Temple and Schur bounds for Fe₂Mo as a sulfide-bridged linear trimer

Site 1 is Mo³⁺ (s = 3/2); site 2 is Fe²⁺ (s = 2); site 3 is Fe³⁺ (s = 5/2). H = Σ J Sᵢ·Sⱼ over 3 bonds (model values, cm⁻¹):
J = 230 on 1–3
J = 180 on 1–2
J = 100 on 2–3
Bound E(S), the lowest energy of total spin S, and find the ground state's spin.

Bounds are rounded outwards (lower ones down, upper ones up), and the squared elements w and the terms of Schur's sum are rounded up. Errors and differences come from the printed numbers.

With S(…) summing spins, H is H₀ = 100 S₂·S₃ + 230 S₁·S(2,3) plus V = −50 S₁·S₂. If S(2,3) has spin a, H₀ has Kambe's levels ε = −65 a(a+1) + 115 S(S+1) − 1168.75. Also −50 S₁·S₂ ≥ −50×(3/2)×2 = −150.

By Weyl, a sector's nth level is at least its nth ε − 150; ρ is this bound for n = 2. Its first Kambe state has ⟨H⟩ = η ≥ E, where each bond of V adds J × projection factors × the dot product of the groups it joins. V's squared elements w to other states follow from 6j symbols, and only nonzero ones are listed. Temple gives E ≥ η − Σw/(ρ − η) if η < ρ. The Schur complement gives E ≥ L if L < ρ and Σ w/(ε − 150 − L) ≤ η − L.

S = 1, 3 multiplets: a = 5/2 at ε = −1507.5, 3/2 at −1182.5, 1/2 at −987.5.
  η = −1507.5 − 50×(12/35)×(−21/4) = −1417.5, and ρ = −1332.5.
  To a = 3/2 at −1182.5: w = 50²×54/25 = 5400
  Temple: E ≥ −1417.5 − 5400/85 ≥ −1481.1.
  Schur: L = −1459.9 works, as 5400/127.4 ≤ 42.39 ≤ 42.4.

S = 0, 1 multiplet: a = 3/2 at ε = −1412.5.
  η = −1412.5 − 50×(2/15)×(−15/4) = −1387.5, which is E.

S = 2, 4 multiplets: a = 7/2 at ε = −1502.5, 5/2 at −1047.5, 3/2 at −722.5, 1/2 at −527.5.
  η = −1502.5 − 50×(26/63)×(−27/4) = −19085/14, between −1363.22 and −1363.21, and ρ = −1197.5.
  To a = 5/2 at −1047.5: w = 50²×108/49 < 5511
  Temple: E ≥ −1363.22 − 5511/165.71 ≥ −1396.5.
  Schur: L = −1391.7 works, as 5511/194.2 ≤ 28.38 ≤ 28.48.

S = 3, 4 multiplets: a = 9/2 at ε = −1397.5, 7/2 at −812.5, 5/2 at −357.5, 3/2 at −32.5.
  η = −1397.5 − 50×(4/9)×(−33/4) = −7285/6, between −1214.17 and −1214.16, and ρ = −962.5.
  To a = 7/2 at −812.5: w = 50²×25/18 < 3473
  Temple: E ≥ −1214.17 − 3473/251.66 ≥ −1228.0.
  Schur: L = −1227.3 works, as 3473/264.8 ≤ 13.12 ≤ 13.13.

Diagonalization certifies −1439.22 ≤ E(1) ≤ −1439.21. Errors from that upper end, relative to η − E ≈ −1417.5 + 1439.21 = 21.71, with Schur and Ritz keeping the lowest Kambe states exactly:
  Weyl: ≥ −1657.5 (1005%)
  Temple: ≥ −1481.1 (193%)
  1 state: ≥ −1459.9 (95.3%), ≤ −1417.5 (100%)
  2 states: ≥ −1439.70 (2.3%), ≤ −1437.2 (9.3%)

For other spins Weyl gives E(4) ≥ −627.5 from a = 9/2, E(5) ≥ 522.5 from a = 9/2, E(6) ≥ 1902.5 from a = 9/2. So S = 1 is lowest, by between −1391.7 + 1439.21 = 47.51 and −1387.5 + 1439.22 = 51.72 cm⁻¹.